A strict-correlation bound on the ground state of five electrons hopping on 11 sites of a honeycomb lattice

A finite lattice model has five spin-polarized electrons, at most one per site. Along two unit vectors at 60°, the sites are A (2,0), B (3,0), C (1,1), D (3,1), E (4,1), F (1,2), G (2,2), H (0,3), J (2,3), K (0,4), L (1,4):

   A B
  C   D E
   F G
  H   J
   K L

The Coulomb pair energy 100/r is rounded to w = 100, 58, 50, 38, 33, 29, 28 at squared distances r² = 1, 3, 4, 7, 9, 12, 13. An attraction −w to each of D and G (−140 on the site itself) gives the rounded site energies v = A −108, B −158, C −108, D −240, E −158, F −158, G −240, H −96, J −158, K −83, L −96. With n_i counting the particles on site i, the Hamiltonian is Ĥ = T + Σ v_i n_i + W, where W is the total repulsion and T hops with amplitude −t = −15 along the bonds AB, AC, BD, CF, DE, DG, FG, FH, GJ, HK, JL, KL. E₀ is its lowest eigenvalue.

Bounds are rounded outwards (lower ones down, upper ones up). Gaps come from the printed numbers.

The pair energies are
    B   C   D   E   F   G   H   J   K   L
A 100 100  58  38  58  50  38  33  29  28
B      58 100  58  50  58  33  38  28  29
C          50  33 100  58  58  38  38  33
D             100  58 100  38  58  33  38
E                  38  58  29  50  28  33
F                     100 100  58  58  50
G                          58 100  50  58
H                              50 100  58
J                                  58 100
K                                     100

Upper bounds. Without hopping, the best configuration (list of occupied sites) is ADEGK, with repulsion 58 + 38 + 50 + 29 + 100 + 100 + 33 + 58 + 28 + 50 = 544 and site energy −829, so E₀ ≤ −285. A trial vector from diagonalizing 462 states gives E₀ ≤ −350.88, with ⟨n⟩ = A 0.22, B 0.64, C 0.40, D 0.44, E 0.89, F 0.38, G 0.82, H 0.15, J 0.23, K 0.35, L 0.49 (rounding makes them total 5.01). Gaps are relative to the 65.88 that hopping gains.

Lower bounds. For any potential u, Ĥ = (T + Σ (v_i + u_i) n_i) + (W − Σ u_i n_i). The first part describes free fermions, and is at least the sum of its lowest filled levels, which are rounded down here. The second is classical, and is at least its minimum over the 462 configurations.
1. Take u = 0. The filled levels sum to −259.51 − 231.29 − 164.48 − 160.93 − 157.95 = −974.16. The classical minimum is 422, at BCEHL. So E₀ ≥ −552.16 (gap 306%).
2. Take u = −v, which leaves bare hopping. The filled levels sum to −35.28 − 25.25 − 21.22 − 15.00 − 11.99 = −108.74. The classical minimum is 544 − 829 = −285, at ADEGK. So E₀ ≥ −393.74 (gap 65%).
3. Take the mean field of the trial occupations, Σ_{j≠i} w_ij ⟨n_j⟩, rounded and shifted: u = (57, 38, 36, 132, 0, 92, 76, 49, 91, 12, 10). The filled levels sum to −173.25 − 160.99 − 129.47 − 101.04 − 95.37 = −660.12. The classical minimum is 501 − 384 = 117, at ADFJK. So E₀ ≥ −543.12 (gap 292%).
4. Maximize over u, which is Kohn–Sham theory with the strictly correlated functional, and round: u = (19, 57, 23, 138, 48, 79, 140, 19, 66, 0, 9). The filled levels sum to −132.38 − 117.72 − 113.37 − 104.53 − 103.35 = −571.35. The classical minimum is 549 − 350 = 199, at ADEFJ (tied with 9 others). So E₀ ≥ −372.35 (gap 33%).

Before u is rounded, mixtures of the free ground states and of the classical minima share one density, A 0.36, B 0.63, C 0.37, D 0.47, E 0.81, F 0.37, G 0.63, H 0.18, J 0.37, K 0.34, L 0.47 (uncertified). The determinant of the filled levels is itself a trial state, with energy at most −338.7. The gap of 21.47 has two sources: the trial vector lies 7.38 above step 4's sum of levels and 14.09 above its classical minimum. Eight of the vector's likeliest configurations are
configuration | repulsion W | Σu | W − Σu above its minimum | probability
BCEGL | 476 | 277 | 0 | 0.100
BEFGL | 532 | 333 | 0 | 0.087
BCEGK | 467 | 268 | 0 | 0.072
BEFGK | 526 | 324 | 3 | 0.048
CDEGL | 561 | 358 | 4 | 0.048
CDEGK | 548 | 349 | 0 | 0.042
BEGHL | 472 | 273 | 0 | 0.034
ADEGL | 561 | 354 | 8 | 0.028

Changing the hopping, with u optimized anew and each gap relative to that hopping's gain:
t | E₀ ≥, with u = 0 | E₀ ≥, best u | E₀ ≤ | gap
2 | −532.4 | −293.29 | −288.11 | 167%
5 | −534.3 | −310.06 | −299.10 | 78%
15 | −552.2 | −372.35 | −350.88 | 33%
20 | −567.4 | −405.75 | −380.93 | 26%
50 | −718.6 | −615.08 | −579.10 | 12%
200 | −1768.0 | −1690.30 | −1647.41 | 3.1%